Random isotopes in a harmonic square tube: the zero-point energy

Atoms of mass 1 on the infinite square tube (four legs, joined by a ring of rungs at every step) have one displacement x each. A site has 2 leg bonds and 2 rung bonds. A bond costs ½K(x_i − x_j)², with K = 2 (leg) and 1 (rung), and each site has a tether x². Independently, with probability 1/2, each atom has its mass multiplied by 9.
Bound the quantum ground-state energy per atom, e, with ħ = 1.

Bounds and ranges, including those in percent, are rounded outwards (lower ends down, upper ends up). Gaps and other percentages come from the printed bounds.

Let ξ = 1 or 1/9 be the factor on an atom's inverse mass, so that ξ_k = ⟨ξᵏ⟩ = 5/9, 41/81, 365/729, 3281/6561, 29525/59049. With D the force-constant matrix in mass-weighted coordinates, e = ½ tr √D per atom. This is 1.383062 to 1.383063 if every ξ = 1, and 0.461020 to 0.461021 if every ξ = 1/9. It is jointly concave in the ξ's and, as a trace norm, jointly convex in their square roots. By Jensen's inequality, the uniform crystal with ξ = 5/9 gives e ≤ 1.031, and that with ξ = 4/9 = ⟨√ξ⟩² gives e ≥ 0.922. The latter is also the energy of two pure domains, up to rounding.

At most μ₀ = 1 mode per atom can have ω > 0. The moments μ_k = tr Dᵏ per atom are sums over closed walks on the atoms. Staying has the weight 8/m, and stepping along a bond −K/m. Using one atom j times brings a factor ξ_j:
μ₁ = 8ξ₁ = 40/9
μ₂ = 64ξ₂ + 10ξ₁² = 958/27
μ₃ = 512ξ₃ + 240ξ₁ξ₂ = 236080/729
μ₄ = 4096ξ₄ + 2560ξ₁ξ₃ + 1314ξ₂² + 132ξ₁²ξ₂ + 34ξ₁⁴ = 20476360/6561
μ₅ = 32768ξ₅ + 25600ξ₁ξ₄ + 26960ξ₂ξ₃ + 2640ξ₁²ξ₃ + 2640ξ₁ξ₂² + 1360ξ₁³ξ₂ ≈ 31230.82

Now 2e sums ω over the modes, and μ_k sums ω²ᵏ. By Hölder's inequality, e ≤ ½√(μ₀μ₁) ≤ 1.0541 and e ≥ ½√(μ₁³/μ₂) ≥ 0.7864. Polynomials that are nonnegative for ω ≥ 0 and have no odd power beyond ω, summed over the modes, do better:
(ω − 1)²(ω − 3)²(ω² + 8ω + 19) = ω⁶ − 23ω⁴ + 235ω² − 384ω + 171 ≥ 0, so 768e ≤ 171μ₀ + 235μ₁ − 23μ₂ + μ₃, or e ≤ 0.9417.
ω(ω − 2)²(ω − 3)²(31ω³ + 310ω² + 1111ω + 1500) = 31ω⁸ − 842ω⁶ + 8623ω⁴ − 50004ω² + 54000ω ≥ 0, so 108000e ≥ 50004μ₁ − 8623μ₂ + 842μ₃ − 31μ₄, or e ≥ 0.8537.

Such polynomials with n double roots need the moments up to μ_2n, and the best roots are Gauss nodes. The moments are exact, from an expansion in the fluctuations of ξ with the listed number of terms.
n | μ_2n/μ_(2n−1) | terms | e ≥ | e ≤ | gap/upper bound | seconds from n − 1 to n
2 | 9.64 | 365 | 0.857 | 0.941 | 8.9% | 0.003
3 | 10.3 | 1932 | 0.9038 | 0.9275 | 2.6% | 0.008
4 | 10.8 | 9233 | 0.9186 | 0.9259 | 0.79% | 0.02
5 | 11.1 | 41046 | 0.9214 | 0.9254 | 0.43% | 0.1
6 | 11.3 | 176404 | 0.92276 | 0.92499 | 0.24% | 0.6
8 | 11.7 | 2921874 | 0.92445 | 0.92485 | 0.043% | 11
In all, 0.92445 ≤ e ≤ 0.92485.

The random mixture lies 0.26% to 0.31% above two pure domains, so zero-point motion strictly favours demixing. At other probabilities, with n = 7:
probability | μ₁ | μ₂ | e ≥ | e ≤ | excess over domains
0.1 | 328/45 | 26722/405 | 1.291675 | 1.291903 | 0.06% to 0.09%
0.25 | 56/9 | 4394/81 | 1.15410 | 1.15472 | 0.13% to 0.19%
0.75 | 8/3 | 478/27 | 0.69277 | 0.69367 | 0.1% to 0.4%
0.9 | 1.6 | 338/45 | 0.55334 | 0.55426 | 0.02% to 0.19%